Sums of squares for the gap of a qubit chain with a deformed, magnetized cluster state

On an infinite chain with the states |0⟩, |1⟩, Ω has amplitudes ⋯A(s₁)A(s₂)⋯, where
A(0) = [[0,0], [1,1]]
A(1) = [[1/2,−3/2], [0,0]]
In H = Σhᵢ, each h = P₁ + 2P₂ + P₃ + 2P₄ acts on 3 adjacent sites. The P's project on the spans of these orthogonal vectors (squared norms in brackets):
P₁: φ₁ = 3|000⟩ + 2|010⟩ (13)
P₂: φ₂ = |001⟩ − 2|011⟩ (5)
P₃: φ₃ = |100⟩ − 2|110⟩ (5)
P₄: φ₄ = |101⟩ + 6|111⟩ (37)
Bound the bulk gap Δ.

All bounds are rounded outwards (lower ones down, upper ones up). The percentage width comes from the printed bounds, as does the percentage after “at least”, which is rounded down.

The entries of A(s₁)A(s₂)A(s₃) give the 3-site states that occur in Ω:
(1,1): −(3/2)|100⟩ − (3/4)|101⟩ − (3/4)|110⟩ + (1/8)|111⟩
(1,2): −(3/2)|100⟩ + (9/4)|101⟩ − (3/4)|110⟩ − (3/8)|111⟩
(2,1): |000⟩ + (1/2)|001⟩ − (3/2)|010⟩ + (1/4)|011⟩
(2,2): |000⟩ − (3/2)|001⟩ − (3/2)|010⟩ − (3/4)|011⟩
They span 4 of 8 dimensions. Products of length 2 span all 2×2 matrices and 3 sites have exactly 4 zero-energy states. So on any longer stretch those differ only by their end indices, and Ω is the infinite chain's only one.

The transfer map E(X) = ΣA(s)XA(s)ᵀ is [[1,−3,−3,9], [0,0,0,0], [0,0,0,0], [4,4,4,4]]/4 on X₁₁,X₁₂,X₂₁,X₂₂. From x²(4x² − 5x − 8) = 0 its top eigenvalue is λ = (5 + 3√17)/8, with left eigenvector L = [[1,0.5394], [0.5394,1.921]] and right R = diag(1, 0.8539). The next in modulus is −0.921, so the correlation length is 1.17.

Upper bound. Superpose, with phases zˣ = e^(ikx), the states in which site x has B in place of A, where B(0) = e₂₁, B(1) = 3e₁₂ in matrix units eᵢⱼ. A term of H feels only the copies with B under it, and each φ contributes (from unrounded λ, L and R, here and below):
φ | N = ⟨φ|BAA + zABA + z²AAB⟩ | weight × tr(N†LNR)/‖φ‖²
φ₁ | (−3+6z)e₂₁ + (−3+6z)e₂₂ | 12.33 − 9.863 cos k
φ₂ | (−1/2+(1/2)z)e₂₁ + (3/2−(3/2)z)e₂₂ | 3.337 − 3.337 cos k
φ₃ | (3−3z)e₁₁ + (3−3z)e₁₂ | 6.674 − 6.674 cos k
φ₄ | (3/2−(3/4)z)e₁₁ + (−9/2+(9/4)z)e₁₂ | 1.320 − 1.056 cos k
The sum 23.66 − 20.93 cos k, over λ³tr(LR) = 27.02, is the energy per site: 1.650 at k = π. Less their component −0.335 along Ω, copies 0,1,2,3 sites apart overlap by 1.56, −1.07, 0.453, −0.192, and the Fourier sum of all overlaps is the squared norm per site, 5.270. So Δ ≤ 0.314. The single mode Σₓe^(ikx)(Oₓ − ⟨O⟩)Ω with O = |0⟩⟨0| and k = π gives 0.333. Optimizing B on 1, 2, 3, 4, 5, 6 sites (4, 8, 16, 32, 64, 128 parameters, 0.08 s) gives Δ ≤ 0.31115, 0.311003, 0.310995, 0.310993, 0.310993, 0.310993 at k = π.

A short certificate, checked exactly, is M = 0.45{h₁,h₂} + 0.55{h₂,h₃} + {h₁,h₃} + ΣᵢΣ_P aᵢ(P) g(P) Pᵢ ≥ 0, where h = Σg(P) P:
P | g | a₁, a₂, a₃ | g − Σa
P₁ | 1 | 0.15, 0.35, 0.21 | 0.29
P₂ | 2 | 0.6, 0.9, 0.21 | 0.29
P₃ | 1 | 0.1, 0.32, 0.29 | 0.29
P₄ | 2 | 0.35, 0.95, 0.41 | 0.29
The anticommutators have total weight 1 at each distance up to 2, as in H², and farther terms commute and have products ≥ 0. So the translates of M add up to at most H² − 0.29H, and Δ ≥ 0.29.

Lower bounds. Let εₘ be the least nonzero level of m consecutive terms with open ends. Terms more than 2 apart commute, so their products are ≥ 0, and ‖h‖ ≤ 2. Squaring the block and adding its translates, as Knabe did, then gives Δ ≥ (mεₘ − 2² × 2)/(m − 2), which no length below makes positive. More flexibly, a semidefinite program makes Σᵢⱼhᵢhⱼ/(m − |i − j|) − γΣhᵢ/m + Y⊗1 − 1⊗Y ≥ 0 on the block, where Y acts on the excited states of m − 1 terms, within each class of strings that they connect. Over all translates Y cancels and only distant products are missing, so H² ≥ γH and Δ ≥ γ.
m | largest matrix | εₘ ≥ | unknowns in Y | γ | seconds
3 | 8 | 0.4833 | 24 | 0.3058 | 0.03
4 | 16 | 0.4255 | 112 | 0.31023 | 0.03
5 | 32 | 0.3963 | 480 | 0.31084 | 0.1
6 | 64 | 0.3752 | 1984 | 0.310948 | 2
7 | 128 | 0.3617 | – | not run | 0.02
8 | 256 | 0.3518 | – | not run | 0.1

What mattered at m = 6. Each version of that inequality is limited by a worst block state (uncertified), whose products at distance 0, 1, … add up to about the best γ, in units of its energy. With Y = 0 it has 6, 18, 24, 26, 17, 9% of its energy on successive terms, whereas Y forces equal shares.
version | % of its energy in the leading parts of h | products by distance | γ
Y = 0 | P₁: 48, P₃: 33, P₂: 15, P₄: 4 | 1.196, −0.988, 0.007, 0.0003, ≈0, ≈0 | 0.214
no products beyond distance 2 | P₁: 47, P₃: 34, P₂: 14, P₄: 5 | 1.193, −0.887, 0.005 | 0.31059
full | P₁: 47, P₃: 34, P₂: 14, P₄: 5 | 1.193, −0.886, 0.005, 0.0002, ≈0, ≈0 | 0.310948
The best trial state puts 47, 14, 34, 5% of its energy in P₁, P₂, P₃, P₄.

So 0.310948 ≤ Δ ≤ 0.310993, a width of 0.014% of the upper bound. The level ε₈ exceeds Δ by at least 13%. A ring of 14 sites has gap 0.310993 (uncertified).